Li²⁺ in a spherical cavity with a metal wall: local-energy bounds

In atomic units, H = −½∇² − 3/r + 0.5 − 3/(36 − r²) acts in the 3D continuum region r < 6, with ψ = 0 at r = 6. The last two terms are the potentials of the charge that the nucleus and the electron induce on the grounded wall. Bound E, the lowest level with ℓ = 3, from both sides. Levels are counted within that sector.

Bounds are rounded outwards (lower ones down, upper ones up). Gaps come from the printed numbers.

Put r = 6x and write the radial function as r³ f(x). On 0 < x < 1,
  Hf = [−(x − x³)f″ − (8 − 8x²)f′ − (36 − 30x − 36x² + 36x³)f]/(72x − 72x³).
The boundary condition is f(1) = 0. If f > 0 inside, E lies between the extremes of the local energy e = Hf/f (Barta). For e to stay finite, f needs f′(0) = −(9/2)f(0) (the cusp) and f″(1) = −5f′(1).

For f = a₀ + a₁x + a₂x² + a₃x³ that means 9a₀ + 2a₁ = 0, a₀ + a₁ + a₂ + a₃ = 0 and 5a₁ + 12a₂ + 21a₃ = 0, so f = 6 − 27x + 34x² − 13x³ = (1 − x)(6 − 21x + 13x²). It has a zero between 0 and 1/2, since f(1/2) = −5/8, and gives no bound.

Degree 6 allows:
  f = (1 − x)(42 − 147x + 251x² − 244x³ + 128x⁴ − 28x⁵) = 42 − 189x + 398x² − 495x³ + 372x⁴ − 156x⁵ + 28x⁶,
  f′ = −189 + 796x − 1485x² + 1488x³ − 780x⁴ + 168x⁵,
  f″ = 796 − 2970x + 4464x² − 3120x³ + 840x⁴,
  (72x − 72x³)·Hf = 900x − 5148x² + 12240x³ − 12600x⁴ − 1188x⁵ + 16164x⁶ − 15984x⁷ + 6624x⁸ − 1008x⁹,
  e = (25 − 93x + 129x² + x³ − 160x⁴ + 128x⁵ − 28x⁶)/(84 − 210x + 208x² + 14x³ − 232x⁴ + 200x⁵ − 56x⁶).
Expand both polynomials in x^j(1 − x)^(6 − j):
j | numerator | denominator | ratio
0 | 25 | 84 | 0.298
1 | 57 | 294 | 0.194
2 | 39 | 418 | 0.093
3 | 87 | 426 | 0.204
4 | 62 | 218 | 0.284
5 | 12 | 64 | 0.188
6 | 2 | 8 | 0.250
The denominators are positive, so f has no other zero and e is a weighted mean of the ratios. Rows 2 and 0 prove 0.093 ≤ E ≤ 0.298. Subdivision sharpens that to 0.185 ≤ E ≤ 0.298, with e least near x = 0.44.

Degree 8 does better:
  f = (1 − x)(44 − 154x + 278x² − 330x³ + 273x⁴ − 153x⁵ + 52x⁶ − 8x⁷) = 44 − 198x + 432x² − 608x³ + 603x⁴ − 426x⁵ + 205x⁶ − 60x⁷ + 8x⁸,
  f′ = −198 + 864x − 1824x² + 2412x³ − 2130x⁴ + 1230x⁵ − 420x⁶ + 64x⁷,
  f″ = 864 − 3648x + 7236x² − 8520x³ + 6150x⁴ − 2520x⁵ + 448x⁶,
  (72x − 72x³)·Hf = 672x − 3252x² + 7380x³ − 9948x⁴ + 6528x⁵ + 3756x⁶ − 13704x⁷ + 14748x⁸ − 8340x⁹ + 2448x¹⁰ − 288x¹¹,
  e = (56 − 159x + 241x² − 188x³ − 73x⁴ + 355x⁵ − 359x⁶ + 156x⁷ − 24x⁸)/(264 − 660x + 744x² − 312x³ − 342x⁴ + 720x⁵ − 606x⁶ + 264x⁷ − 48x⁸).
Expand both polynomials in x^j(1 − x)^(8 − j):
j | numerator | denominator | ratio
0 | 56 | 264 | 0.2121
1 | 289 | 1452 | 0.1990
2 | 696 | 3516 | 0.1980
3 | 1055 | 5076 | 0.2078
4 | 957 | 4638 | 0.2063
5 | 574 | 2796 | 0.2053
6 | 232 | 1074 | 0.2160
7 | 52 | 240 | 0.2167
8 | 5 | 24 | 0.2083
Rows 2 and 7, rounded outwards, prove 0.1979 ≤ E ≤ 0.2167. Subdivision sharpens that to 0.2026 ≤ E ≤ 0.2131, with e least near x = 0.28.

The next level in the sector is Δ ≈ 0.644 higher. Polynomials fitted to flatten e about a numerical solution's energy, checked exactly, give:
degree | lower | upper | gap/Δ | seconds
5 | 0.08 | 0.36 | 0.43 | 0.008
7 | 0.2040 | 0.2133 | 0.014 | 0.01
9 | 0.208424 | 0.208520 | 1.5e-4 | 0.01
11 | 0.2084712 | 0.2084729 | 2.6e-6 | 0.02
14 | 0.208472054 | 0.208472072 | 2.8e-8 | 0.02

At E ≈ 0.2085 the eigenfunction's series begins 1 − 4.5x + 9.83x² − 14.0x³ + 14.7x⁴ − 11.9x⁵, and f/44 begins 1 − 4.5x + 9.82x² − 13.8x³ + 13.7x⁴ − 9.68x⁵. The printed f of degree 8 has ⟨r⟩ ≈ 3.877, against 3.869 for the eigenfunction (both uncertified). Its bounds are 0.016 Δ apart, while its mean energy is only 2.0e-5 Δ above E (from unrounded values).

Local-energy bounds on the lowest level at four values of ℓ:
ℓ | lower | upper
0 | −4.08413 | −4.08412
1 | −0.71791 | −0.71790
2 | −0.10129 | −0.10128
3 | 0.20847 | 0.20848
So E lies above the lowest levels of ℓ = 0, 1 and 2.